Two-electron density-matrix bounds for HOP⁺ with P–O at 2.6 Å, (7e, 7o)

The model geometry is Cs, with these bond lengths in Å: P–O 1.55; O–H 0.98. Angle: H–O–P 128°. From there P–O is set to 2.6 Å, the pieces moving rigidly. H is the Coulomb Hamiltonian of 7 electrons in the 7 natural orbitals of a ²A′ CASSCF/cc-pVDZ solution, with 8 inner orbitals (7 a′, 1 a″) kept full. This finite model is defined by its integrals in double precision, and its lower bounds say nothing about the continuum.

Orbitals (Cs labels; main atomic weights; outer means beyond the valence shells):
1 (a′): on O; O 2p 73%, O 2s 12%
2 (a′): σ(P–O, O–H); O 2p 78%, H 1s 16%
3 (a″): π(P–O); O 2p 51%, P 3p 49%
4 (a′): P 3p
5 (a″): π*(P–O); P 3p 51%, O 2p 49%
6 (a′): σ*(O–H); H 1s 59%, O 2p 20%, non-valence 13%
7 (a′): partly outer O p

The determinant Φ with occupations |2221000⟩ and unpaired spins up lies at −415.5670 hartree. E is H's lowest doublet eigenvalue, in millihartree (mEh) from there, and −E will be called the correlation energy. How closely does each positivity condition bound E, and what does it forbid?

Energy bounds are rounded outwards (lower ones down, upper ones up). The gaps and percentages that follow come from the printed numbers, and are rounded down where marked ≥.

⟨H⟩ is linear in the one- and two-electron density matrices (the moments), so its minimum under conditions that every state obeys is a lower bound, here certified in interval arithmetic. The minimizing moments are called the optimum. With annihilators a, occupations n = a†a and their total N, ⟨B†B⟩ ≥ 0 for any linear combination B of monomials aa (D), a†a† (Q) or a†a (G). For aaa (T1) or a†aa (T2), the three-electron terms cancel in ⟨B†B + BB†⟩ ≥ 0. With S_z = S = 1/2, the sum rules are ⟨X(N↑ − 4)⟩ = ⟨X(N↓ − 3)⟩ = ⟨XS₊⟩ = 0 for X = 1 or a†a. They fix 6 ↑↑, 12 ↑↓ and 3 ↓↓ electron pairs, and 3, 12 and 6 hole pairs. The 923 distinct moments fill blocks of these sizes.
operators | A′ | A″
D, Q, ΔS_z = 0 | 29 | 20
D, Q, ΔS_z = ±1 | 11 | 10
G, ΔS_z = 0 | 58 | 40
G, ΔS_z = ±1 | 29 | 20
T1, ΔS_z = ±1/2 | 75 | 72
T1, ΔS_z = ±3/2 | 15 | 20
T2, ΔS_z = ±1/2 | 260 | 230
T2, ΔS_z = ±3/2 | 75 | 72

H couples Φ by V = 221 mEh to a function with occupations |2201200⟩ that lies Δ = 71 above it, so those two alone reach about Δ/2 − √(V² + Δ²/4) = −188. Full CI (404 ²A′ functions) gives a state Ψ with the leading weights |2221000⟩ 0.447, |2201200⟩ 0.306, |2211100⟩ 0.221, |2021020⟩ 0.0022, |1121011⟩ 0.0016, |2001220⟩ 0.0015 and occupations 1.976, 1.975, 1.144, 1.000, 0.856, 0.025, 0.024. With such a weight, Φ may lie well above the Hartree–Fock determinant, which would make relative gaps look smaller. Ψ proves E ≤ −255.510 and is numerically exact, so a lower bound's gap to that is its own slack. Among cheaper upper bounds, CISD (89 functions) gives −227, CISDT (239 functions) gives −239.3 and CISDTQ (361 functions) gives −255.08, with excitations counted by orbital occupations.

In the ladder, Pauli caps each spin orbital at one electron. An eigenvalue is the least value of a condition's mean square over B with coefficients of norm 1, and the last column has those below −10⁻⁵ of the next two conditions, at each optimum.
conditions | E ≥ | gap | gap over −E | seconds | eigenvalues
D | −3845 | 3589.49 | 1405% | 0.3 | Q −2.5, G −8.9
D+Pauli | −3363 | 3107.49 | 1216% | 0.3 | Q −1.0, G −4.7
DQ | −1176 | 920.49 | 360% | 0.3 | G −1.6, T1 −0.47
DG | −272.78 | 17.27 | 6.8% | 0.5 | Q −0.14, T1 −0.14
DQG | −262.76 | 7.25 | 2.8% | 0.6 | T1 −0.0076, T2 −0.014
DQG+T1 | −257.338 | 1.828 | 0.72% | 1 | T2 −0.0044
DQG+T2 | −255.758 | 0.248 | 0.097% | 6.7 | T1 −0.00003
DQG+T1+T2 | −255.754 | 0.244 | 0.095% | 6.8 | –

D alone lets orbital 1 [on O] hold 2.16 electrons, and Pauli closes 13% of the D gap.

The D+Pauli optimum violates Q, for example on orbitals 1 [on O], 2 [σ(P–O, O–H)] and 4 [P 3p]. Take B₁ = a†₁↑a†₄↑ and B₂ = a†₂↑a†₄↑.
rounded mean of | Ψ | D+Pauli
B₁†B₁ = (1−n₁↑)(1−n₄↑) = 1 − n₁↑ − n₄↑ + n₁↑n₄↑ | 0.002 | 0.837
B₂†B₂ = (1−n₂↑)(1−n₄↑) = 1 − n₂↑ − n₄↑ + n₂↑n₄↑ | 0.002 | −0.033
B₁†B₂ = −(1 − n₄↑)a†₂↑a₁↑ | 0.000 | −1.162
The last column's −0.033 for B₂ is already impossible, and the cross term makes it worse. For B = B₁ + B₂, ⟨B†B⟩ = 0.837 − 0.033 − 2×1.162 = −1.520, against 0.004 in Ψ. In all, Q closes 70% of the D+Pauli gap. Imposing this 2×2 block alone gains next to nothing. All of Q on these 3 orbitals gives E ≥ −2775, or 27% of the gain from Q.

The DQ optimum violates G, for example on orbitals 3 [π(P–O)], 4 [P 3p] and 5 [π*(P–O)]. Take B₁ = a†₅↑a₄↓ and B₂ = a†₃↑a₄↓.
rounded mean of | Ψ | DQ
B₁†B₁ = n₄↓(1−n₅↑) = n₄↓ − n₄↓n₅↑ | 0.000 | 0.082
B₂†B₂ = (1−n₃↑)n₄↓ = n₄↓ − n₃↑n₄↓ | 0.000 | 0.046
B₁†B₂ = −n₄↓a†₃↑a₅↑ | 0.000 | −0.407
In the last column the cross term's size exceeds the Cauchy–Schwarz limit √(0.082×0.046) = 0.061. For B = B₁ + B₂, ⟨B†B⟩ = 0.082 + 0.046 − 2×0.407 = −0.686, against 0.000 in Ψ. In all, G closes 99.2% of the DQ gap. Imposing this 2×2 block alone gains next to nothing. All of G on these 3 orbitals gives E ≥ −1127, or 5.4% of the gain from G.

The DG optimum violates Q, for example on orbitals 1 [on O], 3 [π(P–O)] and 5 [π*(P–O)]. Take B₁ = a†₅↑a†₅↓, B₂ = a†₃↑a†₃↓ and B₃ = a†₁↑a†₁↓.
rounded mean of | Ψ | DG
B₁†B₁ = (1−n₅↑)(1−n₅↓) = 1 − n₅↑ − n₅↓ + n₅↑n₅↓ | 0.457 | 0.424
B₂†B₂ = (1−n₃↑)(1−n₃↓) = 1 − n₃↑ − n₃↓ + n₃↑n₃↓ | 0.313 | 0.285
B₃†B₃ = (1−n₁↑)(1−n₁↓) = 1 − n₁↑ − n₁↓ + n₁↑n₁↓ | 0.006 | −0.003
B₁†B₂ = a₅↓a₅↑a†₃↑a†₃↓ = a†₃↑a†₃↓a₅↓a₅↑ | −0.378 | −0.367
B₁†B₃ = a₅↓a₅↑a†₁↑a†₁↓ = a†₁↑a†₁↓a₅↓a₅↑ | −0.002 | −0.044
B₂†B₃ = a₃↓a₃↑a†₁↑a†₁↓ = a†₁↑a†₁↓a₃↓a₃↑ | 0.002 | −0.032
The last column's −0.003 for B₃ is already impossible, and the cross terms make it worse. For B = B₁ + B₂ + B₃, ⟨B†B⟩ = 0.424 + 0.285 − 0.003 − 2×0.367 − 2×0.044 − 2×0.032 = −0.180, against 0.020 in Ψ. In all, Q closes 58% of the DG gap. Imposing this 3×3 block alone gives E ≥ −270.10, or 27% of the gain from Q. All of Q on these 3 orbitals gives E ≥ −267.50, or 53% of that gain.

The DQG optimum violates T1, for example on orbitals 3 [π(P–O)], 5 [π*(P–O)] and 7 [partly outer O p]. Take B₁ = a₇↑a₃↓a₃↑ and B₂ = a₇↑a₅↑a₃↓ (braces are anticommutators).
rounded mean of | Ψ | DQG
{B₁†, B₁} = n₃↑n₃↓n₇↑ + (1−n₃↑)(1−n₃↓)(1−n₇↑) = 1 − n₃↑ − n₃↓ − n₇↑ + n₃↑n₃↓ + n₃↑n₇↑ + n₃↓n₇↑ | 0.3144 | 0.3094
{B₂†, B₂} = n₃↓n₅↑n₇↑ + (1−n₃↓)(1−n₅↑)(1−n₇↑) | 0.0379 | 0.0353
{B₁†, B₂} = −[n₃↓n₇↑ − (1−n₃↓)(1−n₇↑)]a†₃↑a₅↑ = (1 − n₃↓ − n₇↑)a†₃↑a₅↑ | −0.1060 | −0.1078
In the last column the cross term's size exceeds the Cauchy–Schwarz limit √(0.3094×0.0353) = 0.1045. For B = B₁ + 3B₂, ⟨B†B + BB†⟩ = 0.3094 + 9×0.0353 − 6×0.1078 = −0.0197, against 0.0195 in Ψ. In all, T1 closes 75% of the DQG gap. Imposing this 2×2 block alone gains next to nothing. All of T1 on these 3 orbitals gives E ≥ −262.70, or 1.1% of the gain from T1.

The DQG optimum violates T2, for example on orbitals 4 [P 3p] and 6 [σ*(O–H)]. For B = a†₆↓a₆↑a₄↑, {B†, B} = n₄↑n₆↑(1−n₆↓) + (1−n₄↑)(1−n₆↑)n₆↓ = n₆↓ + n₄↑n₆↑ − n₄↑n₆↓ − n₆↑n₆↓ has the mean 0.0036 in Ψ, but −0.0015 in that optimum. In all, T2 closes 97% of the DQG gap. Imposing this inequality alone gains next to nothing. All of T2 on these 2 orbitals gains next to nothing.

The DQG+T1 optimum violates T2, for example on orbitals 1 [on O], 2 [σ(P–O, O–H)], 4 [P 3p] and 6 [σ*(O–H)]. Take B₁ = a†₄↓a₆↑a₁↑ and B₂ = a†₄↓a₆↑a₂↑.
rounded mean of | Ψ | DQG+T1
{B₁†, B₁} = n₁↑(1−n₄↓)n₆↑ + (1−n₁↑)n₄↓(1−n₆↑) = n₄↓ − n₁↑n₄↓ + n₁↑n₆↑ − n₄↓n₆↑ | 0.0076 | 0.0063
{B₂†, B₂} = n₂↑(1−n₄↓)n₆↑ + (1−n₂↑)n₄↓(1−n₆↑) | 0.0034 | 0.0023
{B₁†, B₂} = [(1−n₄↓)n₆↑ − n₄↓(1−n₆↑)]a†₁↑a₂↑ = −(n₄↓ − n₆↑)a†₁↑a₂↑ | −0.0046 | −0.0044
In the last column the cross term's size exceeds the Cauchy–Schwarz limit √(0.0063×0.0023) = 0.0038. For B = B₁ + 2B₂, ⟨B†B + BB†⟩ = 0.0063 + 4×0.0023 − 4×0.0044 = −0.0021, against 0.0028 in Ψ. In all, T2 closes 87% of the DQG+T1 gap. Imposing this 2×2 block alone gives E ≥ −257.335, or 0.2% of the gain from T2. All of T2 on these 4 orbitals gives E ≥ −257.335, or 0.2% of that gain.

The optima's moments, here and above, are uncertified. In this selection, n with no arrow counts both spins, and S is an orbital's spin.
rounded mean of | Ψ | DQG+T1+T2 | DQG+T1 | DQG | DQ
n₁ | 1.976 | 1.976 | 1.972 | 1.971 | 1.473
n₂ | 1.975 | 1.974 | 1.969 | 1.970 | 1.453
n₃ | 1.144 | 1.145 | 1.160 | 1.154 | 1.080
n₄ | 1.000 | 1.000 | 1.002 | 1.000 | 1.000
n₅ | 0.856 | 0.855 | 0.845 | 0.848 | 0.979
n₆ | 0.025 | 0.025 | 0.026 | 0.029 | 0.554
n₇ | 0.024 | 0.024 | 0.025 | 0.030 | 0.461
a†₅↑a†₅↓a₃↓a₃↑ | −0.378 | −0.378 | −0.376 | −0.378 | −0.163
a†₆↑a†₆↓a₂↓a₂↑ | −0.069 | −0.069 | −0.072 | −0.081 | −0.083
a†₇↑a†₇↓a₁↓a₁↑ | −0.059 | −0.059 | −0.059 | −0.065 | −0.140
S₃·S₄ | −0.113 | −0.112 | −0.108 | −0.113 | −0.209
S₄·S₅ | −0.113 | −0.112 | −0.110 | −0.112 | −0.171

So −255.754 ≤ E ≤ −255.510. CISD provably holds at least 227/262.76 ≥ 86.3% of the correlation energy by DQG, and 227/255.754 ≥ 88.7% by DQG+T1+T2.